Electrons at fillings 1/7, 2/7 and 1/2 of a Landau level that is 90% n = 1 and 10% n = 0, between two metal gates

Spin-polarized electrons on the infinite plane are confined to a Landau level that is 90% n = 1 and 10% n = 0, with ν particles per flux quantum. Lengths are in magnetic lengths ℓ, and energies in e²/ℓ. Metal planes lie at distance 5 on both sides. The pair potential is v(r) = Σⱼ (−1)ʲ/√(r² + 100j²), summed over all integers j, with transform v̂(k) = 2π tanh(5k)/k. The level's form factor is F = 1 − (9/20)x, with x = k². We bound ε, the least interaction energy per particle less the uniform mean field, in this projected model.

Bounds are rounded outwards: lower ones and their terms down, and upper ones (the trial states' energies) up. Gaps and percentages come from the printed numbers.

The guiding centres Rⱼ have a structure factor s = ⟨|Σⱼ exp(ik·Rⱼ)|²⟩/N ≥ 0, averaged over angles and without the mean density's peak. Write x = k² and [f] = ∫s f exp(−x/2) dx. A particle has on average aₘ = 2ν − 2(−1)ᵐ + [Lₘ] ≥ 0 partners of relative angular momentum m, with Laguerre's Lₘ(x). The statistics make aₘ = 0 for even m. With U = (1 − (9/20)x)² v̂/(4π), ε = ε₀ + [U]/2, where ε₀ = −½∫U exp(−x/2) dx = −0.37641, rounded down. Since s ≥ 0, any W ≤ U has [W] ≤ [U]. A certificate is a W whose moment the constraints bound from below. Interval arithmetic proves each inequality for all x > 0.

Those are the pair constraints. For three-fermion operators O, ⟨O†O + OO†⟩ ≥ 0 gives matrix conditions on the same unknowns. T2 is for a pair with odd m and a hole with angular momentum j about it, up to some m + j. Its diagonal is aₘ/4 + [ψ] ≥ 1, where ψ = 2(i!/(i + l)!) xˡ Lᵢ⁽ˡ⁾(x)² exp(−x/2), i = min(m, j) and l = |m − j|. T1 is for three particles, up to some total angular momentum, and starts with 3a₁ + a₃ ≥ 16 − 16/(3ν).

ν = 1/7.
W = 0.259L₀ + 0.121L₁ + 0.141L₂ + 0.045L₃ + 0.016L₄ + 0.006L₅ = 0.588 − 0.632x + 0.432x²/2 − 0.169x³/6 + 0.046x⁴/24 − 0.006x⁵/120 ≤ U

x | 0.5 | 1.3 | 2 | 5.1 | 7 | 13.1
U | 0.4240 | 0.0755 | 0.0035 | 0.3713 | 0.8736 | 3.310
W | 0.3226 | 0.0748 | −0.0083 | 0.3708 | 0.8484 | 3.211

So [W] = 0.488 − 1.176ν + 0.121a₁ + 0.045a₃ + 0.006a₅, and ε ≥ −0.37641 + 0.16000 = −0.21641.

ν = 2/7.
W = 0.1598L₀ + 0.053L₁ + 0.099L₂ + 0.0196L₃ + 0.0042L₄ + 0.0006L₅ = 0.3362 − 0.3296x + 0.189x²/2 − 0.0424x³/6 + 0.0072x⁴/24 − 0.0006x⁵/120 ≤ U

x | 0.5 | 1 | 2.2 | 4 | 7.8 | 10 | 15 | 20.1
U | 0.4240 | 0.1512 | 0.00003 | 0.1600 | 1.128 | 1.937 | 4.268 | 7.218
W | 0.1942 | 0.0943 | −0.00002 | 0.1492 | 1.127 | 1.924 | 4.195 | 7.068

So [W] = 0.3796 − 0.6724ν + 0.053a₁ + 0.0196a₃ + 0.0006a₅, and ε ≥ −0.37641 + 0.09374 = −0.28267.

ν = 1/2. Use T2 for m = 1 and j = 2, with ψ = x(2 − x)² exp(−x/2). The optimum with pair constraints alone violates it, with a₁/4 + [ψ] = 0.752.
W = 0.133L₀ + 0.041L₁ + 0.086L₂ + 0.013L₃ + 0.008ψ = 0.273 − 0.252x + 0.125x²/2 − 0.013x³/6 + 0.008ψ ≤ U

x | 0.5 | 1 | 2.1 | 4 | 7.5 | 10 | 15
U | 0.4240 | 0.1512 | 0.0010 | 0.1600 | 1.030 | 1.937 | 4.268
W | 0.1694 | 0.0862 | −0.0006 | 0.1437 | 1.027 | 1.871 | 3.254

So [W] ≥ 0.13433 + 0.008(a₁/4 + [ψ] − 1) + 0.013(3a₁ + a₃ − 16/3), and ε ≥ −0.37641 + 0.06716 = −0.30925.

Upper bounds come from Hartree–Fock states. Uniform occupation gives νε₀, and each density wave adds its direct energy less its exchange. Laughlin's 1/p state has aₘ = 0 for m < p, so its energy is at most the largest that the constraints then allow. One crystal that converged poorly is left out.

State | ν = 1/7 | ν = 2/7 | ν = 1/2
uniform occupation | −0.0537 | −0.1075 | −0.1882
stripes | −0.1623 (period 5.8) | −0.2239 (period 4.9) | −0.2758 (period 4.7)
triangular Wigner crystal | −0.1967 | −0.2481 | −0.2763
triangular crystal of 2-particle bubbles | −0.1040 | −0.2180 | −0.2802
Laughlin fluid | −0.0523 (1/7) | −0.0050 (1/3 with quasiholes) | –
triangular crystal of 3-particle bubbles | – | – | −0.2710
domains of Laughlin's 1/3 and 2/3 | – | – | −0.0692

Optimized lower bounds follow, first from the pair constraints up to a given m, and last with one group of them left out.

Constraints | ν = 1/7 | ν = 2/7 | ν = 1/2 | Time
s ≥ 0 alone | −0.3765 | −0.3765 | −0.3765 | –
m ≤ 1 | −0.3765 | −0.3765 | −0.3765 | 0.03 s
m ≤ 3 | −0.2358 | −0.2846 | −0.3197 | 0.04 s
m ≤ 5 | −0.2152 | −0.2826 | −0.3163 | 0.06 s
m ≤ 7 | −0.2087 | −0.2817 | −0.3163 | 0.05 s
m ≤ 11 | −0.2063 | −0.2813 | −0.3149 | 0.08 s
m ≤ 15 | −0.2063 | −0.2810 | −0.3146 | 0.1 s
m ≤ 19 | −0.2062 | −0.2809 | −0.3145 | 0.1 s
pairs and T1 to 15 | −0.2062 | −0.2809 | −0.3044 | 0.2 s
pairs and T2 to 4 | −0.2062 | −0.2809 | −0.3124 | 0.1 s
pairs and T2 to 10 | −0.2062 | −0.2729 | −0.3045 | 0.4 s
pairs and T1 to 15 and T2 to 16 | −0.2060 | −0.2699 | −0.3011 | 1.3 s
m ≤ 19 without the statistics' zeros | −0.2063 | −0.2820 | −0.3194 | –
m ≤ 19 without aₘ ≥ 0 | −0.2703 | −0.2880 | −0.3145 | –

With gaps relative to the best trial state's gain over uniform occupation:
At ν = 1/7, −0.2060 ≤ ε ≤ −0.1967 (6.5%); T1 and T2 close 2.1% of the gap that pairs leave.
At ν = 2/7, −0.2699 ≤ ε ≤ −0.2481 (16%); T1 and T2 close 34% of the gap that pairs leave.
At ν = 1/2, −0.3011 ≤ ε ≤ −0.2802 (23%); T1 and T2 close 39% of the gap that pairs leave.

The first amplitudes at the relaxations' optima are uncertified, and 0 means under 0.0005.

m | 1 | 3 | 5 | 7
pseudopotential Vₘ | 0.311 | 0.186 | 0.111 | 0.0779
ν = 1/7: aₘ with pair constraints | 0 | 0 | 0 | 0
with T1 and T2 | 0 | 0 | 0 | 0
in the best trial state | 0 | 0.01 | 0.10 | 0.39
ν = 2/7: aₘ with pair constraints | 0 | 0 | 2.73 | 3.58
with T1 and T2 | 0 | 0.54 | 2.59 | 1.17
in the best trial state | 0.13 | 0.89 | 1.81 | 1.74
ν = 1/2: aₘ with pair constraints | 1.21 | 0.65 | 5.03 | 1.89
with T1 and T2 | 1.20 | 1.75 | 2.55 | 1.70
in the best trial state | 1.45 | 1.64 | 2.27 | 2.47